Sharing the field among bonds: the XYZ model in a field on a graph of five sites and six bonds

Each site has a spin ½ with Pauli matrices X, Y, Z, and a string is a product of these. Enclose the lowest eigenvalue E₀ of
  (a) H = −5X₁X₂ − Y₁Y₂ − Z₁Z₂ − 5X₁X₃ − Y₁Y₃ − Z₁Z₃ − 5X₂X₃ + Z₂Z₃ − 4X₂X₄ − Y₂Y₄ − Z₂Z₄ − 4X₃X₄ − Y₃Y₄ − Z₃Z₄ − 5X₄X₅ − Y₄Y₅ − Z₄Z₅ − 3Z₁ − 6Z₂ − 6Z₃ − 2Z₄ − 2Z₅
  (b) H = −5X₁X₂ − Y₁Y₂ − 3X₁X₃ + 2Z₁Z₃ − 5X₂X₃ − Y₂Y₃ − 3X₂X₄ − 5X₃X₄ − 2Y₃Y₄ + 2Z₃Z₄ − 4X₄X₅ − 2Z₁ − 8Z₂ − 6Z₃ − 2Z₄ − 8Z₅
  (c) H = −8X₁X₂ + Z₁Z₂ − 8X₁X₃ + Z₁Z₃ − 8X₂X₃ + Z₂Z₃ − 9X₂X₄ − Y₂Y₄ − 9X₃X₄ − Y₃Y₄ − 18X₄X₅ − 2Y₄Y₅ − 6Z₁ − 9Z₂ − 9Z₃ − 12Z₄ − 6Z₅

Bounds are rounded outwards (lower ones down, upper ones up). Percentages come from the rounded numbers as printed.

(a) Giving each term its own lowest eigenvalue, E₀ ≥ −58. On one bond, ZZ = q = ±1 is conserved, so YY = −qXX and the second Z is q times the first. That leaves two anticommuting strings, so xXX + yYY + zZZ with fields −b and −b′ has the lowest level qz − √((x − qy)² + (b + qb′)²), listed below for q = 1 and then −1. Each site's field may be divided among its bonds so as to raise the total. Split H into the left sides of
  −5X₁X₂ − Y₁Y₂ − Z₁Z₂ − Z₁ − 2Z₂ ≥ min(−1 − √(4² + 3²), 1 − √(6² + 1²)) = −6
  −5X₁X₃ − Y₁Y₃ − Z₁Z₃ − 2Z₁ − Z₃ ≥ −6
  −5X₂X₃ + Z₂Z₃ − (5/2)Z₂ − (5/2)Z₃ ≥ min(1 − √(5² + 5²), −1 − √(5² + 0²)) = 1 − 5√2
  −4X₂X₄ − Y₂Y₄ − Z₂Z₄ − (3/2)Z₂ − Z₄ ≥ min(−1 − √(3² + (5/2)²), 1 − √(5² + (1/2)²)) = −1 − √61/2
  −4X₃X₄ − Y₃Y₄ − Z₃Z₄ − (5/2)Z₃ ≥ min(−1 − √(3² + (5/2)²), 1 − √(5² + (5/2)²)) = −1 − √61/2
  −5X₄X₅ − Y₄Y₅ − Z₄Z₅ − Z₄ − 2Z₅ ≥ −6
So E₀ ≥ −19 − 5√2 − √61 ≥ −33.8814.

For an upper bound, take these blocks side by side (unnormalized, with Z = 1 on ↑):
  5|↑↑⟩ + 3|↑↓⟩ + 3|↓↑⟩ + 2|↓↓⟩ on sites 1 and 2, with ⟨X₁⟩ = ⟨X₂⟩ = 42/47, ⟨Y₁⟩ = ⟨Y₂⟩ = 0, ⟨Z₁⟩ = ⟨Z₂⟩ = 21/47, ⟨X₁X₂⟩ = 38/47, ⟨Y₁Y₂⟩ = −2/47, ⟨Z₁Z₂⟩ = 11/47
  7|↑↑⟩ + 5|↑↓⟩ + 4|↓↑⟩ + 3|↓↓⟩ on sites 3 and 4, with ⟨X₃⟩ = 86/99, ⟨Y₃⟩ = ⟨Y₄⟩ = 0, ⟨Z₃⟩ = 49/99, ⟨X₄⟩ = 94/99, ⟨Z₄⟩ = 31/99, ⟨X₃X₄⟩ = 82/99, ⟨Y₃Y₄⟩ = −2/99, ⟨Z₃Z₄⟩ = 17/99
  3|↑⟩ + 2|↓⟩ on site 5, with ⟨X₅⟩ = 12/13, ⟨Y₅⟩ = 0, ⟨Z₅⟩ = 5/13
A term's mean is the product of its parts' means in the blocks. This gives ⟨H⟩ = −5·(38/47) + 2/47 − 11/47 − 5·(42/47)·(86/99) − (21/47)·(49/99) − 5·(42/47)·(86/99) + (21/47)·(49/99) − 4·(42/47)·(94/99) − (21/47)·(31/99) − 4·(82/99) + 2/99 − 17/99 − 5·(94/99)·(12/13) − (31/99)·(5/13) − 3·(21/47) − 6·(21/47) − 6·(49/99) − 2·(31/99) − 2·(5/13) ≤ −31.8844.

Hence −33.8814 ≤ E₀ ≤ −31.8844, a gap of 6.3% of the trial energy's depth below the spectrum's mean (at 0). Numerically (uncertified) E₀ ≈ −32.1532, so the lower bound has 87% of the slack.

(b) Term by term, E₀ ≥ −59. Split H into the left sides of
  −5X₁X₂ − Y₁Y₂ − Z₁ − (7/2)Z₂ ≥ min(−√(4² + (9/2)²), −√(6² + (5/2)²)) = −13/2
  −3X₁X₃ + 2Z₁Z₃ − Z₁ − (3/2)Z₃ ≥ min(2 − √(3² + (5/2)²), −2 − √(3² + (1/2)²)) = −2 − √37/2
  −5X₂X₃ − Y₂Y₃ − 3Z₂ − (3/2)Z₃ ≥ min(−√(4² + (9/2)²), −√(6² + (3/2)²)) = −3√17/2
  −3X₂X₄ − (3/2)Z₂ ≥ min(−√(3² + (3/2)²), −√(3² + (3/2)²)) = −3√5/2
  −5X₃X₄ − 2Y₃Y₄ + 2Z₃Z₄ − 3Z₃ − 2Z₄ ≥ min(2 − √(3² + 5²), −2 − √(7² + 1²)) = −2 − 5√2
  −4X₄X₅ − 8Z₅ ≥ min(−√(4² + 8²), −√(4² + 8²)) = −4√5
So E₀ ≥ −21/2 − 5√2 − 11√5/2 − 3√17/2 − √37/2 ≥ −39.0955.

For an upper bound, take these blocks side by side:
  7|↑↑⟩ + 4|↑↓⟩ + 6|↓↑⟩ + 3|↓↓⟩ on sites 1 and 2, with ⟨X₁⟩ = 54/55, ⟨Z₁⟩ = 2/11, ⟨X₂⟩ = 46/55, ⟨Y₂⟩ = 0, ⟨Z₂⟩ = 6/11, ⟨X₁X₂⟩ = 9/11, ⟨Y₁Y₂⟩ = 3/55
  4|↑↑⟩ + 4|↑↓⟩ + 3|↓↑⟩ + 2|↓↓⟩ on sites 3 and 4, with ⟨X₃⟩ = ⟨X₃X₄⟩ = 8/9, ⟨Y₃⟩ = 0, ⟨Z₃⟩ = 19/45, ⟨X₄⟩ = 44/45, ⟨Z₄⟩ = 1/9, ⟨Y₃Y₄⟩ = 8/45, ⟨Z₃Z₄⟩ = −1/9
  4|↑⟩ + |↓⟩ on site 5, with ⟨X₅⟩ = 8/17, ⟨Z₅⟩ = 15/17
This gives ⟨H⟩ = −5·(9/11) − 3/55 − 3·(54/55)·(8/9) + 2·(2/11)·(19/45) − 5·(46/55)·(8/9) − 3·(46/55)·(44/45) − 5·(8/9) − 2·(8/45) + 2·(−1/9) − 4·(44/45)·(8/17) − 2·(2/11) − 8·(6/11) − 6·(19/45) − 2·(1/9) − 8·(15/17) ≤ −34.1850.

Hence −39.0955 ≤ E₀ ≤ −34.1850, a gap of 14% of the trial energy's depth below the spectrum's mean (at 0). Numerically E₀ ≈ −34.7628, so the lower bound has 88% of the slack.

(c) Term by term, E₀ ≥ −109. Split H into the left sides of
  −8X₁X₂ + Z₁Z₂ − 3Z₁ − 3Z₂ ≥ min(1 − √(8² + 6²), −1 − √(8² + 0²)) = −9
  −8X₁X₃ + Z₁Z₃ − 3Z₁ − 3Z₃ ≥ −9
  −8X₂X₃ + Z₂Z₃ − 3Z₂ − 3Z₃ ≥ −9
  −9X₂X₄ − Y₂Y₄ − 3Z₂ − 3Z₄ ≥ min(−√(8² + 6²), −√(10² + 0²)) = −10
  −9X₃X₄ − Y₃Y₄ − 3Z₃ − 3Z₄ ≥ −10
  −18X₄X₅ − 2Y₄Y₅ − 6Z₄ − 6Z₅ ≥ min(−√(16² + 12²), −√(20² + 0²)) = −20
So E₀ ≥ −67.

Both values of q tie on every bond, as these fields are tuned to make a product state exact. With ⟨Z⟩ = 1/3 and ⟨X⟩ = 2√2/3 on every site, ⟨H⟩ = −60·(8/9) + 3·(1/9) − 42·(1/3) = −67. The bounds meet, so E₀ = −67.